Closing an energy window from both sides: 6 electrons in 8 orbitals of vinyllithium with the three bonds at C2 each 16° out of plane

Vinyllithium (C₂H₃Li, SMILES [Li]C=C, with its heavy atoms numbered from the left), with the three bonds at C2 each 16° out of plane. Bond lengths in Å: Li–C2 1.88; C2–C3 1.33; C2–H4 1.10. We keep 6 electrons in 8 localized RHF/6-31G* orbitals, and freeze the other 12. Filled in the mean field: 1 = σ(C2–H4), 2 = σ(Li–C2), 3 = π(C2–C3). Empty: 4 = p(Li), 5 = p′(Li), 6 = σ*(Li–C2), 7 = π*(C2–C3), 8 = σ*(C2–H4).

H = Σ h_pq E_pq + ½ Σ (pq|rs)(E_pq E_rs − δ_qr E_ps), where E_pq = a_p†a_q + b_p†b_q, and a and b annihilate up and down electrons. Our bounds are for this finite model, defined by these rounded integrals, with h_pq = h_qp, (pq|rs) = (qp|rs) = (rs|pq) and all others zero. Repulsion integrals under 12 were replaced by their mean field. All energies are in millihartree.
h11 = −2742, h22 = −2434, h33 = −2133, h44 = −1042, h55 = −999, h66 = −1353, h77 = −2049, h88 = −1923, h12 = −124, h13 = 19, h14 = −21, h16 = 68, h18 = −301, h23 = 2, h25 = 85, h26 = 380, h28 = −3, h34 = 165, h35 = 74, h37 = −346, h46 = 34, h47 = 52, h48 = 15, h56 = 6, h57 = 6, h58 = −22, h68 = 75, h78 = −25
(11|11) = 681, (11|22) = 403, (11|33) = 350, (11|44) = 175, (11|55) = 166, (11|66) = 267, (11|77) = 410, (11|88) = 638, (22|22) = 576, (22|33) = 357, (22|44) = 214, (22|55) = 205, (22|66) = 331, (22|77) = 424, (22|88) = 426, (33|33) = 433, (33|44) = 189, (33|55) = 190, (33|66) = 247, (33|77) = 448, (33|88) = 356, (44|44) = 214, (44|55) = 191, (44|66) = 196, (44|77) = 190, (44|88) = 178, (55|55) = 213, (55|66) = 189, (55|77) = 188, (55|88) = 168, (66|66) = 247, (66|77) = 272, (66|88) = 275, (77|77) = 506, (77|88) = 421, (88|88) = 650
(12|12) = 20, (13|13) = 14, (17|17) = 25, (18|18) = 157, (23|23) = 21, (26|26) = 60, (27|27) = 39, (28|28) = 30, (34|34) = 13, (37|37) = 125, (45|45) = 13, (46|46) = 28, (56|56) = 21, (78|78) = 20
(11|12) = 12, (11|14) = 21, (11|16) = −28, (11|25) = −15, (11|26) = −80, (11|28) = 34, (11|34) = −34, (11|35) = −16, (11|37) = 96, (11|46) = −14, (11|47) = −19, (22|12) = 24, (22|16) = −20, (22|18) = 98, (22|25) = −17, (22|26) = −109, (22|28) = −17, (22|34) = −25, (22|35) = −12, (22|37) = 106, (22|47) = −18, (22|78) = −12, (33|18) = 61, (33|25) = −19, (33|26) = −55, (33|28) = −15, (33|34) = −47, (33|35) = −19, (33|37) = −14, (33|56) = −22, (44|18) = 16, (55|18) = 16, (66|18) = 40, (66|26) = −34, (66|37) = 45, (77|18) = 91, (77|25) = −21, (77|26) = −84, (77|34) = −53, (77|35) = −25, (77|37) = 24, (77|56) = −14, (88|14) = 18, (88|16) = −24, (88|25) = −16, (88|26) = −92, (88|28) = 22, (88|34) = −35, (88|35) = −16, (88|37) = 101, (88|47) = −21, (88|68) = 12
(12|18) = 17, (12|28) = 17, (12|37) = 14, (13|17) = 17, (13|78) = 13, (17|27) = 17, (17|38) = 12, (17|78) = 20, (18|26) = −38, (18|28) = −14, (18|34) = −12, (18|37) = 37, (23|27) = 27, (26|34) = 14, (26|37) = −35, (27|67) = −13, (27|78) = 12, (28|68) = −12, (37|47) = −29, (37|56) = 13, (37|57) = −16, (38|78) = 13

We want a narrow window on the energy E of the lowest singlet. Is the lower bound or the trial state more at fault? The variational 2-RDM (two-electron reduced density matrix) lower bound, or bootstrap, is a semidefinite program. Its unknowns are the one- and two-body moments (expectation values), and it minimizes ⟨H⟩ under conditions that the true state meets. The moments that it finds, the minimizer, need not be those of any state. They can be taken real, and averaged over spin rotations. We start with the sum rules ⟨N⟩ = 6, ⟨E_pq N⟩ = 6⟨E_pq⟩ and ⟨S²⟩ = 0, and with ⟨O†O⟩ ≥ 0 for every O that removes two electrons (the P condition), adds two (Q) or moves one (G). At each step we try further conditions, going on to larger ones, up to a limit, if none gains much. We shortlist them by their results, and from that list keep the cheapest that gains at least half as much as the best. We then try some larger trial states, and take the smallest that would gain more than that condition did. As if full CI were out of reach, we allow at most 999 coefficients.

For orbital 1, say, α1 = a1†a1, β1 = b1†b1, α1′ = 1 − α1, n1 = E11, m1 = 2 − n1, S1 is its spin, and z1, s1 and d1 project on zero, single and double occupation. A configuration lists the number of electrons in each orbital. The upper bound comes from a cheap configuration-interaction (CI) trial state, here CI in the configurations 22200000, 22000020, 02200002, 21100110, 11200101, 20200200 and 12100011, at −8644.295. Its main configurations, with their weights rounded down, are 22200000 95.8%, 22000020 2.5%, 02200002 0.70%, 21100110 0.29%, 20200200 0.28%, 11200101 0.15%. We start from the minimizer's likeliest configuration, and add others, now and later, in order of their gains in perturbation theory. Numbers are computed in floating point unless they are called proved. Proved bounds are rounded outwards. Unproved energies and gains can be off by 1 in their last digit, as we round them so that they add up. Working uses the printed numbers, an expectation value given without working uses the unrounded moments, and a 0 may be a small number rounded.

Step 1. P, Q and G give −8657.584, which leaves a gap of 13.289. We show a few of the moments, rounded, in units of 10⁻⁴. We mostly pick ones that differ a lot from the trial state's, or that a test below depends on.
moment | meaning | trial state | minimizer
d8 | σ*(C2–H4) doubly occupied | 71 | 116
m2 | holes in σ(Li–C2) | 102 | 293
m2n7 | holes in σ(Li–C2) times electrons in π*(C2–C3) | 30 | 295
S3·S8 | spin correlation of π(C2–C3) and σ*(C2–H4) | 2 | 13
E73² | a pair from π(C2–C3) to π*(C2–C3) | −3123 | −3453
E81² | a pair from σ(C2–H4) to σ*(C2–H4) | −1649 | −1941
E31E87 | electrons from σ(C2–H4) to π(C2–C3) and from π*(C2–C3) to σ*(C2–H4) | −195 | −342
Against the trial state, the minimizer changes the terms of H that move no electrons by +20.28. Among the others, it saves most on moving a pair from σ(C2–H4) to σ*(C2–H4) (−4.58), then a pair from π(C2–C3) to π*(C2–C3) (−4.12), then a pair from σ(Li–C2) to π*(C2–C3) (−3.21).
With K = n4 + n5 + n6 + n7 + n8 electrons excited, ⟨K(K − 1)⟩/⟨K⟩ would be 1 for double excitations alone. It is 1.00 in the trial state and 1.83 in the minimizer, whose excitations come in larger bunches.

Erdahl's T1 condition is ⟨O†O + OO†⟩ ≥ 0 for any sum O of products of three annihilators. The three-body terms cancel. T2 is like T1, but for products of a creator followed by two annihilators. The negative eigenvalues of the whole T1 matrix, over spin orbitals, add up to −1711 in those units, with most weight on products of the orbitals 237 (7%), 178 (7%), 137 (6%) and 337 (6%). Those of T2 add up to −9271, led by 7†37 (3%), 3†18 (3%), 2†37 (3%) and 3†27 (2%).

To find the numbered tests, we scan thousands of simple inequalities at the minimizer, and pick a few that it breaks, favouring short ones with a large estimated gain.

(1) The spin of π(C2–C3) can couple to σ*(C2–H4) only while that holds one electron, and S3·S8 is −¾ in a singlet and ¼ in a triplet. So S3·S8 ≤ ¼ s8.
⟨¼ s8 − S3·S8⟩ = ¼(13) − 13 = −9.75, which is impossible. The trial state gives 4.9.

(2) This tests the amplitude for moving two electrons from σ(C2–H4) and π*(C2–C3) to π(C2–C3) and σ*(C2–H4) with the T2 operators u = b8†a1a8 and v = b7†a3a8, writing (u,v) for ⟨u†v + vu†⟩.
(u,u) = ⟨α1α8β8′ + α1′α8′β8⟩ = ⟨½ n8 − d8 + ⅔ S1·S8⟩ = ½(245) − 116 + ⅔(−11) ≈ −0.8, which is already impossible
(v,v) = ⟨α3β7′α8 + α3′β7α8′⟩ = ⟨½ n8 + ¼ m3n7 − ¼ m3n8 − ¼ n7n8 + ⅓ S3·S7 + ⅓ S3·S8 + ⅓ S7·S8⟩ = ½(245) + ¼(1397) − ¼(149) − ¼(167) + ⅓(−22) + ⅓(13) + ⅓(−7) ≈ 387
(u,v) = ⟨−a3†b8†b7a1⟩ = ⟨−⅓ E31E87 − ⅙ E81E37⟩ = −⅓(−342) − ⅙(200) ≈ 81
For O = 6u − v, (O,O) = 36(−0.8) + 387 − 12(81) ≈ −614, which is impossible. The trial state gives 56.

T2′ extends T2 by letting each of its two squares add its own single annihilators, on any of the same orbitals, to O. Three sets in braces give the orbitals for each of O's three factors. We can ask that a few orbitals have a positive reduced density matrix, with only the electron numbers and spins that the other orbitals can complete. Its higher moments are new unknowns, shared with any other condition on those orbitals.
A condition's cost is its number of Lagrange multipliers: one for an equation or inequality, and r(r + 1)/2 for each spin block with r rows, which makes 6304 for P, Q and G. Its least eigenvalue is that of its matrix at the current minimizer, in the moments' units, with a row for each distinct product of operators. Its gain is the rise in the bound when we add it and solve again. A density matrix has a row for each allowed state. Higher moments are chosen to make the least eigenvalue as large as possible, even where kept conditions share them.
To search for good orbitals for a type of condition, we estimate the gains of many choices, solve with up to three of the most promising, and list the best. Other candidates may just take the orbitals of a numbered test. In all we solve with 11 conditions, and list 7.
condition | cost | least eigenvalue | gain
(2) alone | 1 | – | 0.583
(2) with any coefficients | 3 | −17 | 0.583
(1) for every choice of orbitals | 56 | – | 0.051
T2 on {2,7,8}†{1,3}{7,8} | 378 | −32 | 0.975
T1 on {7,8}{1,3,8}{1,2,3,7} | 480 | −36 | 1.555
density matrix of {1,3,7,8} | 902 | −1.2 | 1.952
T2′ on {1,2,8}†{1,3,7}{3,7,8} | 1549 | −47 | 1.665
We keep T1 on {7,8}{1,3,8}{1,2,3,7}, and the gap falls to 11.734.

We can also lower the upper bound. The trial state has 10 coefficients, one for each spin-adapted configuration, and we try some with more.
trial state | coefficients | fall in energy
CI with no singly occupied orbital (DOCI) | 56 | −4.140
multireference CISD (up to two electrons moved from 22200000 or 22000020) | 228 | 6.437
multireference CISD (up to two electrons moved from 22200000, 22000020 or 02200002) | 317 | 6.783
CISDTQ (up to four electrons moved from 22200000) | 901 | 7.147
We move to multireference CISD (up to two electrons moved from 22200000 or 22000020), at −8650.732, and the gap falls to 5.297.

Step 2. The unit is now 10⁻⁵.
moment | meaning | trial state | minimizer
d8 | σ*(C2–H4) doubly occupied | 831 | 1049
m2 | holes in σ(Li–C2) | 1791 | 3190
m2m3 | holes in σ(Li–C2) times holes in π(C2–C3) | 580 | 2982
m2n6 | holes in σ(Li–C2) times electrons in σ*(Li–C2) | 2192 | 4019
E62² | a pair from σ(Li–C2) to σ*(Li–C2) | −11888 | −15672
⟨K(K − 1)⟩/⟨K⟩ is 1.84, against 1.03 in the trial state.

The negative eigenvalues of T1 add up to −12870, led by 237 (8%), 168 (6%), 337 (6%) and 377 (6%). Those of T2 add up to −75557, led by 7†37 (3%), 3†27 (3%), 2†37 (3%) and 6†37 (3%).

(3) The spin of σ*(C2–H4) can't pair fully with σ(C2–H4) and π*(C2–C3) at once. They have spin j ≤ 1, and its product with a spin ½ is at least −(j + 1)/2. So S8·(S1 + S7) ≥ −s8.
⟨s8 + S1·S8 + S7·S8⟩ = 243 + (−129) + (−158) = −44, which is impossible. The trial state gives 76. Mixing in 44/120 ≈ 37% of the trial state would repair it, so alone it can close at most that much of the gap.

(4) An odd number of electrons in σ(C2–H4), σ(Li–C2), σ*(Li–C2) and σ*(C2–H4) leaves a net spin. With Y = m1 + m2 − n6 − n8 − 1 and T = S1 + S2 + S6 + S8, Y + 2Tz is odd, so its square is at least 1, and averaging over rotations gives 3Y² + 4T² ≥ 3.
⟨Y²⟩ = ⟨1 − m1 − m2 + 3 n6 + 3 n8 + 2 z1 + 2 z2 + 2 d6 + 2 d8 + 2 m1m2 − 2 m1n6 − 2 m1n8 − 2 m2n6 − 2 m2n8 + 2 n6n8⟩ = 99237
⟨T²⟩ = ⟨¾ s1 + ¾ s2 + ¾ s6 + ¾ s8 + 2 S1·S2 + 2 S1·S6 + 2 S1·S8 + 2 S2·S6 + 2 S2·S8 + 2 S6·S8⟩ = 326
⟨3Y² + 4T² − 3⟩ = 3(99237) + 4(326) − 300000 = −985, which is impossible. The trial state gives 882. So alone it can close at most 985/1867 ≈ 53% of the gap.

Braces limit O to some orbitals.
We solve with 12 conditions, and list 9.
condition | cost | least eigenvalue | gain
(4) alone | 1 | – | 0.024
(3) alone | 1 | – | 0.014
density matrix of {1,7,8} | 105 | −5.6 | 0.090
T2 on {2,6}†{3,4,7}{3,4,7} | 192 | −452 | 0.503
T2′ on {2,6}†{3,4,7}{3,4,7} | 427 | −454 | 0.504
T1 on {2,3,4,6,7} | 875 | −428 | 0.971
density matrix of {1,3,7,8} | 902 | −7.2 | 0.666
density matrix of {1,2,6,8} | 902 | −9.8 | 1.279
density matrices of {1,2,3,7} and {2,3,6,7} | 1804 | −17 | 1.573
We keep T1 on {2,3,4,6,7}, and the gap falls to 4.326.

trial state | coefficients | fall in energy
the same CI with 01100112, 00200202 and 20100210 added | 232 | 0.325
the same CI with 01100112, 00200202, 20100210, 20110200, 10100211, 10200201, 00200022 and 01110102 added | 239 | 0.550
multireference CISD (up to two electrons moved from 22200000, 22000020 or 02200002) | 317 | 0.346
CISDTQ (up to four electrons moved from 22200000) | 901 | 0.710
The condition gained more, so the trial state stays.

Step 3. The unit is now 10⁻⁴.
moment | meaning | trial state | minimizer
d8 | σ*(C2–H4) doubly occupied | 83 | 106
m2 | holes in σ(Li–C2) | 179 | 282
n7n8 | electrons in π*(C2–C3) times electrons in σ*(C2–H4) | 30 | 172
E81² | a pair from σ(C2–H4) to σ*(C2–H4) | −1730 | −1844
E31E87 | electrons from σ(C2–H4) to π(C2–C3) and from π*(C2–C3) to σ*(C2–H4) | −217 | −278
Against the trial state, the minimizer changes the terms of H that move no electrons by +9.39. Among the others, it saves most on moving a pair from σ(C2–H4) to σ*(C2–H4) (−1.80), then a pair from σ(Li–C2) to σ*(Li–C2) (−1.48), then a pair from σ(Li–C2) to σ*(C2–H4) (−1.32).
⟨K(K − 1)⟩/⟨K⟩ is 1.58, against 1.03 in the trial state.

The negative eigenvalues of T1 add up to −801, led by 168 (8%), 128 (6%), 237 (5%) and 138 (5%). Those of T2 add up to −4557, led by 2†18 (3%), 7†37 (3%), 8†18 (2%) and 3†26 (2%).

(5) This tests the amplitude for moving two electrons from σ(C2–H4) and π*(C2–C3) to π(C2–C3) and σ*(C2–H4) with the T2 operators u = b8†a1a8, v = b4†a1a4 and w = b7†a3a8.
(u,u) = ⟨α1α8β8′ + α1′α8′β8⟩ = ⟨½ n8 − d8 + ⅔ S1·S8⟩ = ½(237) − 106 + ⅔(−13) ≈ 3.8
(v,v) = ⟨α1α4β4′ + α1′α4′β4⟩ = ⟨½ n4 − d4 + ⅔ S1·S4⟩ = ½(49) − 7 + ⅔(1) ≈ 18.2
(w,w) = ⟨α3β7′α8 + α3′β7α8′⟩ = ⟨½ n8 + ¼ m3n7 − ¼ m3n8 − ¼ n7n8 + ⅓ S3·S7 + ⅓ S3·S8 + ⅓ S7·S8⟩ = ½(237) + ¼(1304) − ¼(175) − ¼(172) + ⅓(−34) + ⅓(6) + ⅓(−17) ≈ 343
(u,v) = ⟨−a4†b8†b4a8⟩ = ⟨⅔ S4·S8⟩ = ⅔(5) ≈ 3.3
(u,w) = ⟨−a3†b8†b7a1⟩ = ⟨−⅓ E31E87 − ⅙ E81E37⟩ = −⅓(−278) − ⅙(211) = 57.5
(v,w) = 0
For O = 6u − v − w, (O,O) = 36(3.8) + 18.2 + 343 − 12(3.3) − 12(57.5) + 2(0) ≈ −232, which is impossible. The trial state gives 121. So alone it can close at most 232/353 ≈ 66% of the gap.

We solve with 9 conditions, and list 7.
condition | cost | least eigenvalue | gain
(5) alone | 1 | – | 0.072
(5) with any coefficients | 6 | −6.1 | 0.083
density matrices of {1,2,6}, {1,2,8} and {1,7,8} | 315 | −2.0 | 0.652
density matrices of {1,2,3,7} and {2,3,6,7} | 1804 | −0.90 | 0.708
T1 on {1,2,8}{1,2,3,6,7}{2,3,6,7,8} | 2143 | −29 | 1.345
T1 on {1,2,3,6,7,8} | 2695 | −30 | 1.415
T2′ on {1,2,3,8}†{1,2,6}{1,2,6,8} | 2785 | −29 | 0.658
We keep the density matrices of {1,2,3,7} and {2,3,6,7}, and the gap falls to 3.618.

trial state | coefficients | fall in energy
the same CI with 01100112, 00200202 and 20100210 added | 232 | 0.325
multireference CISD (up to two electrons moved from 22200000, 22000020 or 02200002) | 317 | 0.346
CISDT (up to three electrons moved from 22200000) | 466 | −0.819
CI with at most two singly occupied orbitals | 476 | −8.436
The condition gained more, so the trial state stays.

Step 4.
moment | meaning | trial state | minimizer
d8 | σ*(C2–H4) doubly occupied | 83 | 101
m2 | holes in σ(Li–C2) | 179 | 261
m1m2 | holes in σ(C2–H4) times holes in σ(Li–C2) | 23 | 132
E81² | a pair from σ(C2–H4) to σ*(C2–H4) | −1730 | −1817
E31E87 | electrons from σ(C2–H4) to π(C2–C3) and from π*(C2–C3) to σ*(C2–H4) | −217 | −296
⟨K(K − 1)⟩/⟨K⟩ is 1.37, against 1.03 in the trial state.

The negative eigenvalues of T1 add up to −494, led by 128 (11%), 118 (7%), 168 (5%) and 178 (5%). Those of T2 add up to −2987, led by 8†18 (4%), 2†18 (3%), 8†28 (2%) and 6†18 (2%).

(6) This tests the amplitude for moving two electrons from σ(C2–H4) and π*(C2–C3) to π(C2–C3) and σ*(C2–H4) with the T2 operators u = b8†a1a8, v = b7†a3a8 and w = b6†a2a8.
(u,u) = ⟨α1α8β8′ + α1′α8′β8⟩ = ⟨½ n8 − d8 + ⅔ S1·S8⟩ = 3
(v,v) = ⟨α3β7′α8 + α3′β7α8′⟩ = ⟨½ n8 + ¼ m3n7 − ¼ m3n8 − ¼ n7n8 + ⅓ S3·S7 + ⅓ S3·S8 + ⅓ S7·S8⟩ = 372
(w,w) = ⟨α2β6′α8 + α2′β6α8′⟩ = ⟨½ n8 + ¼ m2n6 − ¼ m2n8 − ¼ n6n8 + ⅓ S2·S6 + ⅓ S2·S8 + ⅓ S6·S8⟩ = 117
(u,v) = ⟨−a3†b8†b7a1⟩ = ⟨−⅓ E31E87 − ⅙ E81E37⟩ = 62
(u,w) = ⟨−a2†b8†b6a1⟩ = ⟨−⅓ E21E86 − ⅙ E81E26⟩ = 6
(v,w) = ⟨−a2†b7†b6a3⟩ = ⟨−⅓ E23E76 − ⅙ E73E26⟩ = −15
For O = 13u − 2v − w, (O,O) = 169(3) + 4(372) + 117 − 52(62) − 26(6) + 4(−15) = −1328, which is impossible. The trial state gives 501. So alone it can close at most 1328/1829 ≈ 73% of the gap.

We solve with 11 conditions, and list 7.
condition | cost | least eigenvalue | gain
(6) alone | 1 | – | 0.160
T2 on {6,7,8}†{8}{1,2,3} | 216 | −8.6 | 0.215
T1 on {1,2}{6,7,8}{1,2,4,8} | 686 | −23 | 0.468
T1 on {1,2,4,6,8} | 875 | −27 | 0.641
T2 on {1,2,6,8} | 2380 | −28 | 0.492
T1 on {1,2,3,6,7,8} | 2695 | −28 | 1.119
T2′ on {1,2,6,8} | 2928 | −35 | 0.647
We keep T1 on {1,2,4,6,8}, and the gap falls to 2.977.

trial state | coefficients | fall in energy
the same CI with 01100112, 00200202 and 20100210 added | 232 | 0.325
the same CI with 01100112, 00200202, 20100210, 20110200, 10100211, 10200201, 00200022 and 01110102 added | 239 | 0.550
multireference CISD (up to two electrons moved from 22200000, 22000020 or 02200002) | 317 | 0.346
CISDTQ (up to four electrons moved from 22200000) | 901 | 0.710
We move to CISDTQ (up to four electrons moved from 22200000), at −8651.442, and the gap falls to 2.267.

Step 5.
moment | meaning | trial state | minimizer
d8 | σ*(C2–H4) doubly occupied | 85 | 93
m2 | holes in σ(Li–C2) | 200 | 246
m1m3 | holes in σ(C2–H4) times holes in π(C2–C3) | 33 | 89
E31E87 | electrons from σ(C2–H4) to π(C2–C3) and from π*(C2–C3) to σ*(C2–H4) | −224 | −292
E71E83 | electrons from σ(C2–H4) to π*(C2–C3) and from π(C2–C3) to σ*(C2–H4) | −220 | −341
Against the trial state, the minimizer changes the terms of H that move no electrons by +5.08. Among the others, it saves most on moving two electrons from σ(C2–H4) and π(C2–C3) to π*(C2–C3) and σ*(C2–H4) (−1.14), then a pair from π(C2–C3) to π*(C2–C3) (−0.59), then a pair from σ(Li–C2) to σ*(Li–C2) (−0.55).
⟨K(K − 1)⟩/⟨K⟩ is 1.25, against 1.05 in the trial state.

The negative eigenvalues of T1 add up to −283, led by 178 (9%), 128 (8%), 237 (7%) and 138 (6%). Those of T2 add up to −1894, led by 8†18 (4%), 7†18 (3%), 7†37 (3%) and 2†18 (3%).

(7) This tests the amplitude for moving two electrons from σ(C2–H4) and π*(C2–C3) to π(C2–C3) and σ*(C2–H4) with the T2 operators u = b8†a1a8, v = b7†a3a8 and w = b8†a1a7.
(u,u) = ⟨α1α8β8′ + α1′α8′β8⟩ = ⟨½ n8 − d8 + ⅔ S1·S8⟩ = ½(223) − 93 + ⅔(−19) ≈ 5.8
(v,v) = ⟨α3β7′α8 + α3′β7α8′⟩ = ⟨½ n8 + ¼ m3n7 − ¼ m3n8 − ¼ n7n8 + ⅓ S3·S7 + ⅓ S3·S8 + ⅓ S7·S8⟩ = ½(223) + ¼(1280) − ¼(88) − ¼(79) + ⅓(−36) + ⅓(6) + ⅓(−20) ≈ 373
(w,w) = ⟨α1α7β8′ + α1′α7′β8⟩ = ⟨½ n7 − ¼ m1n7 + ¼ m1n8 − ¼ n7n8 + ⅓ S1·S7 + ⅓ S1·S8 + ⅓ S7·S8⟩ = ½(714) − ¼(96) + ¼(388) − ¼(79) + ⅓(5) + ⅓(−19) + ⅓(−20) ≈ 399
(u,v) = ⟨−a3†b8†b7a1⟩ = ⟨−⅓ E31E87 − ⅙ E81E37⟩ = −⅓(−292) − ⅙(227) = 59.5
(u,w) = ⟨a8†a7 − a8†a7α1′ − a8†a7β8⟩ = ⟨½ E87 − ½ E87n8 − ⅙ E87m1 − ⅙ E81E17⟩ = ½(82) − ½(15) − ⅙(41) − ⅙(23) ≈ 22.8
(v,w) = 0
For O = 14u − 2v − w, (O,O) = 196(5.8) + 4(373) + 399 − 56(59.5) − 28(22.8) + 4(0) ≈ −943, which is impossible. The trial state gives 536.

We solve with 9 conditions, and list 6.
condition | cost | least eigenvalue | gain
density matrices of {1,4,8}, {1,7,8}, {3,4,7} and {4,7,8} | 420 | −0.34 | 0.146
density matrix of {1,3,7,8} | 902 | −0.27 | 0.412
T2 on {1,7,8}†{1,8}{2,3,7,8} | 1266 | −7.7 | 0.227
T2 on {1,3,7,8} | 2380 | −11 | 0.236
T1 on {1,2,3,6,7,8} | 2695 | −11 | 0.515
T1 on {1,2,3}{1,2,6,7,8}{2,3,4,6,7,8} | 4412 | −12 | 0.430
We keep the density matrix of {1,3,7,8}, and the gap falls to 1.855.

trial state | coefficients | fall in energy
the same CI with 00000222, 01000122 and 00100212 added | 904 | 0.018
the same CI with 00000222, 01000122, 00100212, 00110202, 10000221, 01020102, 10010211 and 10020201 added | 910 | 0.023
The condition gained more, so the trial state stays.

We stop here, at our limit of five steps.

These five additions cost 4936. Leaving out each addition in turn would lose 0.108, 0.059, 0.703, 0.509 and 0.412. For comparison, with the last trial state, P, Q and G would leave 1.372 with all of T1 at a cost of 15792, or 0.138 with all of T2′ at a cost of 164856.

For the conditions that we kept, the Lagrange multipliers write H as a constant plus terms with nonnegative expectation values (a sum-of-squares certificate, too long to print). Rounding them and the trial state, checking in exact arithmetic and rounding the result outwards proves −8653.298 ≤ E ≤ −8651.441.
Evaluating the certificate in the trial state shows where the remaining gap is, rounded so as to add up: 0.267 in P, 0.057 in Q, 0.640 in G, 0.127 in T1 on {7,8}{1,3,8}{1,2,3,7}, 0.089 in T1 on {2,3,4,6,7}, 0.310 in the density matrices of {1,2,3,7} and {2,3,6,7}, 0.220 in T1 on {1,2,4,6,8} and 0.145 in the density matrix of {1,3,7,8}. Full CI, which is affordable here, gives −8651.466, so 0.024 of the gap is the trial state's own error.